Hydrogen near a hard wall

Let r₁ and r₂ be the distances from z = −1 and z = 1 on the axis. An electron is kept to z > 0, with ψ = 0 on the boundary and H = −½∇² − 1/r₂, in atomic units. Enclose E, the lowest level with L_z = 2, in the 3D continuum.

Bounds are rounded outwards (lower ones down, upper ones up), as are the least and greatest ratios before they are added. Gaps come from the printed numbers.

Removing the wall gives E ≥ −1/18. Moving it up to the nucleus instead gives E ≤ −1/32.

With ξ, η = (r₁ ± r₂)/2 and ψ = (x + iy)² f(ξ)g(η), 2r₁r₂(H − ε)ψ/ψ = α(ξ) + β(η), where
  αf = (1 − ξ²)f″ − 6ξf′ − (2εξ² + 2ξ)f,
  βg = (η² − 1)g″ + 6ηg′ + (2εη² − 2η)g.
For positive f and g that vanish at the wall, min α + min β ≥ 0 proves E ≥ ε, and max α + max β ≤ 0 proves E ≤ ε, since (H − ε)ψ/ψ then has one sign (Barta). Write ε = −p²/2. Put t = (ξ − 1)/(ξ + 1) in f and η = 1 − t in g, with derivatives in t from now on. The form f = e^(−pξ)(ξ + 1)^σ u(t), with σ = 1/p − 3, keeps α bounded. When a quotient's numerator and denominator are expanded in t^j(1 − t)^(n − j), it is a weighted mean of the ratios of their coefficients.

At p = 0.262:
  17161αu = −(17161t − 34322t² + 17161t³)u″ − (51483 − 24272.728t − 45195t²)u′ − (48217.908316 + 39483t)u,
  u = 2 + t,
  α = (−147918.816632 − 102911.180316t + 5712t²)/[17161(2 + t)],
  with ratios −147918.816632/34322 ≈ −4.3097, −398748.81358/85805 ≈ −4.6472, −245117.996948/51483 ≈ −4.7611.
  βg = −(2t − t²)g″ − (6 − 6t)g′ − (2.068644 − 2.137288t + 0.068644t²)g, and a finite β needs g″(1) = 0,
  g = (1 − t)(21 − 3t + t³) = 21 − 24t + 3t² + t³ − t⁴,
  β = (100.558476 + 3.08898t − 43.853388t² + 34.137288t³ + 2.137288t⁴ − 0.068644t⁵)/(21 − 3t + t³),
  with ratios 100.558476/21 ≈ 4.7885, 505.88136/102 ≈ 4.9596, 974.087292/198 ≈ 4.9196, 926.695764/193 ≈ 4.8015, 454/95 ≈ 4.7789, 96/19 ≈ 5.0526.
Since −4.762 + 4.778 > 0, E ≥ −0.034322.

At p = 0.259:
  67081αu = −(67081t − 134162t² + 67081t³)u″ − (201243 − 88143.916t − 182595t²)u′ − (198689.265439 + 165243t)u,
  u = 3 + 2t,
  α = (−998553.796317 − 716819.698878t + 34704t²)/[67081(3 + 2t)],
  with ratios −998553.796317/201243 ≈ −4.962, −2713927.291512/536648 ≈ −5.057, −1680669.495195/335405 ≈ −5.011.
  βg = −(2t − t²)g″ − (6 − 6t)g′ − (2.067081 − 2.134162t + 0.067081t²)g,
  g = (1 − t)(30 − 5t + 2t² − t³ + t⁴) = 30 − 35t + 7t² − 3t³ + 2t⁴ − t⁵,
  β = (147.98757 − 37.639735t + 59.182598t² − 85.32919t³ + 45.664595t⁴ + 2.201243t⁵ − 0.067081t⁶)/(30 − 5t + 2t² − t³ + t⁴),
  with ratios 147.98757/30 ≈ 4.933, 850.285685/175 ≈ 4.859, 2090.797473/427 ≈ 4.896, 2734.755252/557 ≈ 4.910, 1988.188813/410 ≈ 4.849, 774/162 ≈ 4.778, 132/27 ≈ 4.889.
Since −4.96 + 4.94 < 0, E ≤ −0.033540.

Polynomials fitted to flatten α and β do better, and are checked exactly. Numerical solutions guide the fits and each ε. The ranges are taken at ε ≈ E, and gaps are relative to the free level's binding 1/18.
degree | range of α | range of β | lower | upper | relative gap | seconds
2 | 0.0013 | 2.1 | −0.0370 | −0.0309 | 0.11 | 0.1
3 | 6.4e-6 | 0.49 | −0.0341 | −0.0327 | 0.025 | 0.1
4 | 2.3e-7 | 0.15 | −0.03411 | −0.03370 | 0.0074 | 0.1
6 | 1.9e-9 | 0.0084 | −0.033928 | −0.033905 | 4.1e-4 | 0.2
8 | 4.3e-11 | 4.2e-4 | −0.0339175 | −0.0339163 | 2.2e-5 | 0.2
11 | 4.3e-13 | 4.0e-6 | −0.033916914 | −0.033916902 | 2.2e-7 | 0.2
α and β approach the separation constants −4.876 and 4.876 (uncertified).

Varying the nucleus's z:
nucleus's z | lower | upper
0.7 | −0.033069 | −0.033068
0.9 | −0.033630 | −0.033629
1 | −0.033917 | −0.033916
1.4 | −0.035116 | −0.035115